A rank-one comparison for the transverse-field Ising model on a tree of six sites

Each site has a spin ½ with Pauli matrices X, Y, Z, and a string is a product of these. Enclose the lowest eigenvalue E₀ of
  (a) H = Z₁Z₂ + Z₂Z₃ + Z₂Z₄ + Z₄Z₅ + Z₄Z₆ − 3X₁ − 3X₂ − 3X₃ − 3X₄ − 3X₅ − 3X₆
  (b) H = Z₁Z₂ + Z₂Z₃ + Z₂Z₄ + Z₄Z₅ + Z₄Z₆ − 4X₁ − 4X₂ − 4X₃ − 4X₄ − 4X₅ − 4X₆
  (c) H = −2Z₁Z₂ − 2Z₂Z₃ − Z₂Z₄ − 2Z₄Z₅ − 2Z₄Z₆ − 3X₁ − 4X₂ − 3X₃ − 4X₄ − 3X₅ − 3X₆

Bounds, including intermediate ones, are rounded outwards (lower ones down, upper ones up). Percentages come from the rounded numbers as printed.

(a) Write H = T + V, with T the field. Flipping all spins changes neither. In the Z basis and in binary order from all up, with the first spin kept up, V = 5, 3, 3, 1, −1, 1, 1, 3, 3, 1, 1, −1, −3, −1, −1, 1, −1, −3, −3, −5, −3, −1, −1, 1, 1, −1, −1, −3, −1, 1, 1, 3. Adding the two minima gives E₀ ≥ −18 − 5 = −23.

By Perron–Frobenius the ground state is even under that flip, and an even excitation of T's ground state φ reverses at least two X's. In the even sector, T's lowest level is −18 and its next is Δ = 2(3 + 3) = 12 higher, so there T ≥ −6 − 12|φ⟩⟨φ|. With D = V + 12.43, this gives H + 18.43 ≥ D − Δ|φ⟩⟨φ|. As D is positive, the right side is nonnegative just when ⟨φ|D⁻¹|φ⟩ ≤ 1/Δ, and φ weights all configurations equally. Counting equal values of V together, 32⟨φ|D⁻¹|φ⟩ is
  1/7.43 + 5/9.43 + 10/11.43 + 10/13.43 + 5/15.43 + 1/17.43 ≤ 2.6658 ≤ 32/12,
which proves E₀ ≥ −18.43.

For an upper bound, take these blocks side by side (unnormalized, with Z = 1 on ↑):
  4|↑↑↑⟩ + 5|↑↑↓⟩ + 6|↑↓↑⟩ + 5|↑↓↓⟩ + 5|↓↑↑⟩ + 6|↓↑↓⟩ + 5|↓↓↑⟩ + 4|↓↓↓⟩ on sites 1, 2 and 3, with ⟨X₁⟩ = ⟨X₃⟩ = 50/51, ⟨X₂⟩ = 49/51, ⟨Z₂⟩ = 0, ⟨Z₁Z₂⟩ = ⟨Z₂Z₃⟩ = −10/51
  4|↑↑↑⟩ + 5|↑↑↓⟩ + 5|↑↓↑⟩ + 6|↑↓↓⟩ + 6|↓↑↑⟩ + 5|↓↑↓⟩ + 5|↓↓↑⟩ + 4|↓↓↓⟩ on sites 4, 5 and 6, with ⟨X₄⟩ = 49/51, ⟨Z₄⟩ = 0, ⟨X₅⟩ = ⟨X₆⟩ = 50/51, ⟨Z₄Z₅⟩ = ⟨Z₄Z₆⟩ = −10/51
A term's mean is the product of its parts' means in the blocks. This gives ⟨H⟩ = −10/51 − 10/51 − 10/51 − 10/51 − 3·(50/51) − 3·(49/51) − 3·(50/51) − 3·(49/51) − 3·(50/51) − 3·(50/51) = −934/51 ≤ −18.3137.

Hence −18.43 ≤ E₀ ≤ −18.3137, a gap of 37% of the trial energy's depth below the lowest level of the field alone (at −18). Numerically (uncertified) E₀ ≈ −18.4207, so the upper bound has 92% of the slack.

(b) Now V = 5, 3, 3, 1, −1, 1, 1, 3, 3, 1, 1, −1, −3, −1, −1, 1, −1, −3, −3, −5, −3, −1, −1, 1, 1, −1, −1, −3, −1, 1, 1, 3. Adding the two minima gives E₀ ≥ −24 − 5 = −29.

In the even sector, T's lowest level is −24 and its next is Δ = 2(4 + 4) = 16 higher, so there T ≥ −8 − 16|φ⟩⟨φ|. With D = V + 16.32, this gives H + 24.32 ≥ D − Δ|φ⟩⟨φ|. Then 32⟨φ|D⁻¹|φ⟩ is
  1/11.32 + 5/13.32 + 10/15.32 + 10/17.32 + 5/19.32 + 1/21.32 ≤ 1.9996 ≤ 32/16,
which proves E₀ ≥ −24.32.

For an upper bound, take these blocks side by side:
  5|↑↑↑⟩ + 6|↑↑↓⟩ + 7|↑↓↑⟩ + 6|↑↓↓⟩ + 6|↓↑↑⟩ + 7|↓↑↓⟩ + 6|↓↓↑⟩ + 5|↓↓↓⟩ on sites 1, 2 and 3, with ⟨X₁⟩ = ⟨X₃⟩ = 72/73, ⟨X₂⟩ = 71/73, ⟨Z₂⟩ = 0, ⟨Z₁Z₂⟩ = ⟨Z₂Z₃⟩ = −12/73
  5|↑↑↑⟩ + 6|↑↑↓⟩ + 6|↑↓↑⟩ + 7|↑↓↓⟩ + 7|↓↑↑⟩ + 6|↓↑↓⟩ + 6|↓↓↑⟩ + 5|↓↓↓⟩ on sites 4, 5 and 6, with ⟨X₄⟩ = 71/73, ⟨Z₄⟩ = 0, ⟨X₅⟩ = ⟨X₆⟩ = 72/73, ⟨Z₄Z₅⟩ = ⟨Z₄Z₆⟩ = −12/73
This gives ⟨H⟩ = −12/73 − 12/73 − 12/73 − 12/73 − 4·(72/73) − 4·(71/73) − 4·(72/73) − 4·(71/73) − 4·(72/73) − 4·(72/73) = −1768/73 ≤ −24.2191.

Hence −24.32 ≤ E₀ ≤ −24.2191, a gap of 46% of the trial energy's depth below the lowest level of the field alone (at −24). Numerically E₀ ≈ −24.3142, so the upper bound has 94% of the slack.

(c) Now V = −9, −5, −5, −1, 1, −3, −3, −7, −5, −1, −1, 3, 5, 1, 1, −3, 1, 5, 5, 9, 7, 3, 3, −1, −3, 1, 1, 5, 3, −1, −1, −5. Adding the two minima gives E₀ ≥ −20 − 9 = −29.

In the even sector, T's lowest level is −20 and its next is Δ = 2(3 + 3) = 12 higher, so there T ≥ −8 − 12|φ⟩⟨φ|. With D = V + 13.53, this gives H + 21.53 ≥ D − Δ|φ⟩⟨φ|. Then 32⟨φ|D⁻¹|φ⟩ is
  1/4.53 + 1/6.53 + 4/8.53 + 4/10.53 + 6/12.53 + 6/14.53 + 4/16.53 + 4/18.53 + 1/20.53 + 1/22.53 ≤ 2.6655 ≤ 32/12,
which proves E₀ ≥ −21.53.

For an upper bound, take these blocks side by side:
  7|↑↑↑⟩ + 5|↑↑↓⟩ + 4|↑↓↑⟩ + 5|↑↓↓⟩ + 5|↓↑↑⟩ + 4|↓↑↓⟩ + 5|↓↓↑⟩ + 7|↓↓↓⟩ on sites 1, 2 and 3, with ⟨X₁⟩ = ⟨X₃⟩ = 22/23, ⟨X₂⟩ = 106/115, ⟨Z₂⟩ = 0, ⟨Z₁Z₂⟩ = ⟨Z₂Z₃⟩ = 33/115
  7|↑↑↑⟩ + 5|↑↑↓⟩ + 5|↑↓↑⟩ + 4|↑↓↓⟩ + 4|↓↑↑⟩ + 5|↓↑↓⟩ + 5|↓↓↑⟩ + 7|↓↓↓⟩ on sites 4, 5 and 6, with ⟨X₄⟩ = 106/115, ⟨Z₄⟩ = 0, ⟨X₅⟩ = ⟨X₆⟩ = 22/23, ⟨Z₄Z₅⟩ = ⟨Z₄Z₆⟩ = 33/115
This gives ⟨H⟩ = −2·(33/115) − 2·(33/115) − 2·(33/115) − 2·(33/115) − 3·(22/23) − 4·(106/115) − 3·(22/23) − 4·(106/115) − 3·(22/23) − 3·(22/23) = −2432/115 ≤ −21.1478.

Hence −21.53 ≤ E₀ ≤ −21.1478, a gap of 33% of the trial energy's depth below the lowest level of the field alone (at −20). Numerically E₀ ≈ −21.2227, so the lower bound has 80% of the slack.